Temple and Schur bounds for Cu₅ as a ring of 5 with second-neighbour bonds

All 5 sites are Cu²⁺ (s = 1/2). H = Σ J Sᵢ·Sⱼ over 10 bonds (model values, cm⁻¹):
J = 30 on 1–2, 3–4, 4–5
J = 25 on 1–5, 2–3
J = −10 on 1–3, 1–4, 2–4, 2–5, 3–5
Bound E(S), the lowest energy of total spin S, and find the ground state's spin.

Bounds are rounded outwards (lower ones down, upper ones up), and the squared elements w and the terms of Schur's sum are rounded up. Errors and differences come from the printed numbers.

With S(…) summing spins, H is H₀ = 30 S₁·S₂ − 10 S₃·S₅ + 30 S(3,5)·S₄ − 10 S(1,2)·S(3,4,5) plus V = 35 S₁·S₅ + 35 S₂·S₃. If S(1,2), S(3,5) and S(3,4,5) have spins a, b and c, H₀ has Kambe's levels ε = 20 a(a+1) − 20 b(b+1) + 20 c(c+1) − 5 S(S+1) − 26.25. Piece by piece,
  35 S₁·S₅ ≥ −35×(1/2)×(1/2 + 1) = −26.25
  35 S₂·S₃ ≥ −35×(1/2)×(1/2 + 1) = −26.25
So V ≥ −26.25 − 26.25 = −52.5.

By Weyl, a sector's nth level is at least its nth ε − 52.5; ρ is this bound for n = 2. Its first Kambe state has ⟨H⟩ = η ≥ E, where each bond of V adds J × projection factors × the dot product of the groups it joins. V's squared elements w to other states follow from 6j symbols, and only nonzero ones are listed. Temple gives E ≥ η − Σw/(ρ − η) if η < ρ. The Schur complement gives E ≥ L if L < ρ and Σ w/(ε − 52.5 − L) ≤ η − L.

S = 1/2, 5 multiplets: (a, b, c) = (0, 1, 1/2) at ε = −55, (0, 0, 1/2) at −15, (1, 1, 1/2) at −15, (1, 0, 1/2) at 25, …
  η = −55 + 0 + 0 = −55, and ρ = −67.5.
  To (1, 0, 1/2) at 25: w = (35 + 35)²×1/16 = 306.25
  Temple fails, as η ≥ ρ.
  Schur: L = −67.51 works, as 306.25/40.01 ≤ 7.655 ≤ 12.51. Only L < ρ stops L from rising, although V doesn't couple the first state to the second.

S = 3/2, 4 multiplets: (a, b, c) = (1, 1, 1/2) at ε = −30, (0, 1, 3/2) at −10, (1, 0, 1/2) at 10, (1, 1, 3/2) at 30.
  η = −30 + 35×(1/2)×(2/3)×(1/2) + 35×(1/2)×(2/3)×(1/2) = −55/3, between −18.334 and −18.333, and ρ = −62.5.
  To (1, 1, 3/2) at 30: w = (35 + 35)²×5/144 < 170.2
  Temple fails, as η ≥ ρ.
  Schur: L = −62.51 works, as 170.2/40.01 ≤ 4.254 ≤ 44.176. Only L < ρ stops L from rising, although V doesn't couple the first state to the second.

S = 5/2, 1 multiplet: (a, b, c) = (1, 1, 3/2) at ε = 5.
  η = 5 + 35×(1/2)×(1/3)×(3/2) + 35×(1/2)×(1/3)×(3/2) = 22.5, which is E.

Diagonalization certifies −58.6607 ≤ E(1/2) ≤ −58.6606. Errors from that upper end, relative to η − E ≈ −55 + 58.6606 = 3.6606, with Schur and Ritz keeping the lowest Kambe states exactly:
  Weyl: ≥ −107.5 (1334%)
  1 state: ≥ −67.51 (242%), ≤ −55 (100%)
  3 states: ≥ −63.51 (132%), ≤ −55.00 (100%)
  4 states: ≥ −58.6607 (<0.01%), ≤ −58.6606 (<0.01%)

That leaves S = 1/2 and 3/2 open. With every sector diagonalized, E(1/2) ≤ −58.6606 and any other spin has E ≥ −22.501, so 1/2 is lowest, by at least 36.1596 cm⁻¹.